Certifying the spin gap of heptafulvalene in the Hubbard model

The molecule is C₁₄H₁₂, with the SMILES C1=CC=CC(=C2C=CC=CC=C2)C=C1. Its 14 carbons, numbered in that order, have one π orbital each, and the 15 bonds are 1–2–…–12, 13–14, 1–14, 5–13 and 6–12. The Hamiltonian is H = −t Σ hᵢⱼ + U Σ nᵢ↑nᵢ↓, where hᵢⱼ = Σσ (c†ᵢσ cⱼσ + h.c.) hops along a bond. Here t = 1 and U = 1, so energies are in units of t.

For 14 π electrons in this finite lattice model, E(M) is the lowest energy with Sᶻ = M, that is, with total spin at least M. Is the ground state a singlet, and by what margin?

Bounds are rounded outwards (lower ones down, upper ones up). Gaps and percentages come from the rounded numbers.

The Hückel levels are −2.263, −1.912, −1.516, −1.247 (twice), −1, 0.183, 0.445 (twice), 0.714, 1.596, 1.802 (twice) and 2.199, so 14 free electrons close a shell below a gap of 0.262. The odd ring on atoms 1, 2, 3, 4, 5, 13 and 14 puts the graph outside Lieb's theorem.

Free electrons have −18.00 at M = 0 and −17.74 at M = 1. With the interaction, matrix-product states of bond dimension 200 give E(0) ≤ −14.757 and E(1) ≤ −14.537.

The trial states suggest Δ = E(1) − E(0) ≈ 0.220, but a positive lower bound on Δ needs a lower bound on E(1) above −14.757. We minimize ⟨H⟩ over moments for which ⟨A†B⟩ is a positive semidefinite matrix, and verify the dual solution in interval arithmetic. The sector enters as ⟨A†Z⟩ = 0 for Z = Σnᵢ − 14 and, for M = 1, the total Sᶻ − 1. Moments are averaged over the eight permutations of the atoms that preserve H. Rung 0 draws A and B from 1, cᵢσ, nᵢ, nᵢ↑nᵢ↓, cᵢ↑cᵢ↓ and the spins Sᵢ, and each later rung adds a family, all together with adjoints, spin-rotated images and i ↔ j.

rung | added | moments | seconds | E(0) ≥ | E(1) ≥ | Δ ≥ | Δ ≤
0 | – | 155 and 277 | 0.5 | −17.926 | −17.741 | −2.984 | 3.389
1 | nᵢ↓cᵢ↑ on the 14 atoms | 214 and 395 | 0.6 | −15.192 | −14.879 | −0.122 | 0.655
2 | Sᶻᵢcⱼ↑ + S⁻ᵢcⱼ↓ on the 15 bonds | 435 and 850 | 2.2 | −14.944 | −14.733 | 0.024 | 0.407
3 | Sᶻᵢcₖ↑ + S⁻ᵢcₖ↓ on the 18 pairs i, k two bonds apart | 870 and 1797 | 12 | −14.866 | −14.664 | 0.093 | 0.329
4 | c†ᵢσ cⱼσ′ and cᵢσ cⱼσ′ on the 15 bonds | 1111 and 2411 | 25 | −14.865 | −14.660 | 0.097 | 0.328
5 | nᵢcⱼ↑ on the 15 bonds | 1588 and 3385 | 61 | −14.855 | −14.641 | 0.116 | 0.318

Rung 2 is the first to prove Δ > 0, and the last bracket is 92% as wide as the expected gap. So the ground state is a singlet, and these bounds put every other spin at least 0.116 higher. The differences of each rung's two lower bounds, 0.313, 0.211, 0.202, 0.205 and 0.214 from rung 1 on, are only estimates. At rung 3, a rotation-invariant mixture with only ⟨S²⟩ ≥ 2 has 870 moments and gives E(1) ≥ −14.866, a loss of 0.202.

Some uncertified moments at rung 5, beside the symmetry-averaged trial states', are:

moment | M = 0, optimum | M = 0, trial | M = 1, optimum | M = 1, trial
⟨Sᶻ₁⟩ | 0.000 | 0.000 | 0.077 | 0.077
⟨Sᶻ₃⟩ | 0.000 | 0.000 | 0.055 | 0.054
⟨Sᶻ₄⟩ | 0.000 | 0.000 | 0.092 | 0.092
⟨Sᶻ₅⟩ | 0.000 | 0.000 | 0.052 | 0.053
⟨h₁₂⟩ | 1.440 | 1.515 | 1.206 | 1.208
⟨h₁,₁₄⟩ | 1.013 | 0.948 | 1.201 | 1.209
⟨h₃₄⟩ | 1.453 | 1.522 | 1.268 | 1.279
⟨h₄₅⟩ | 0.942 | 0.902 | 1.040 | 1.040
⟨h₅₆⟩ | 1.157 | 1.222 | 0.979 | 0.988

For other values of U the first rungs give these lower bounds on Δ.

U | E(0) ≤ | E(1) ≤ | difference | rung 1 | rung 2 | rung 3 | rung 4
2 | −12.045 | −11.814 | 0.231 | −0.650 | −0.264 | −0.134 | −0.128
4 | −8.211 | −8.013 | 0.198 | −1.324 | −0.640 | −0.427 | −0.423
8 | −4.675 | −4.565 | 0.110 | −1.335 | −0.632 | −0.395 | −0.391
16 | −2.415 | −2.377 | 0.038 | −0.841 | −0.393 | −0.220 | −0.218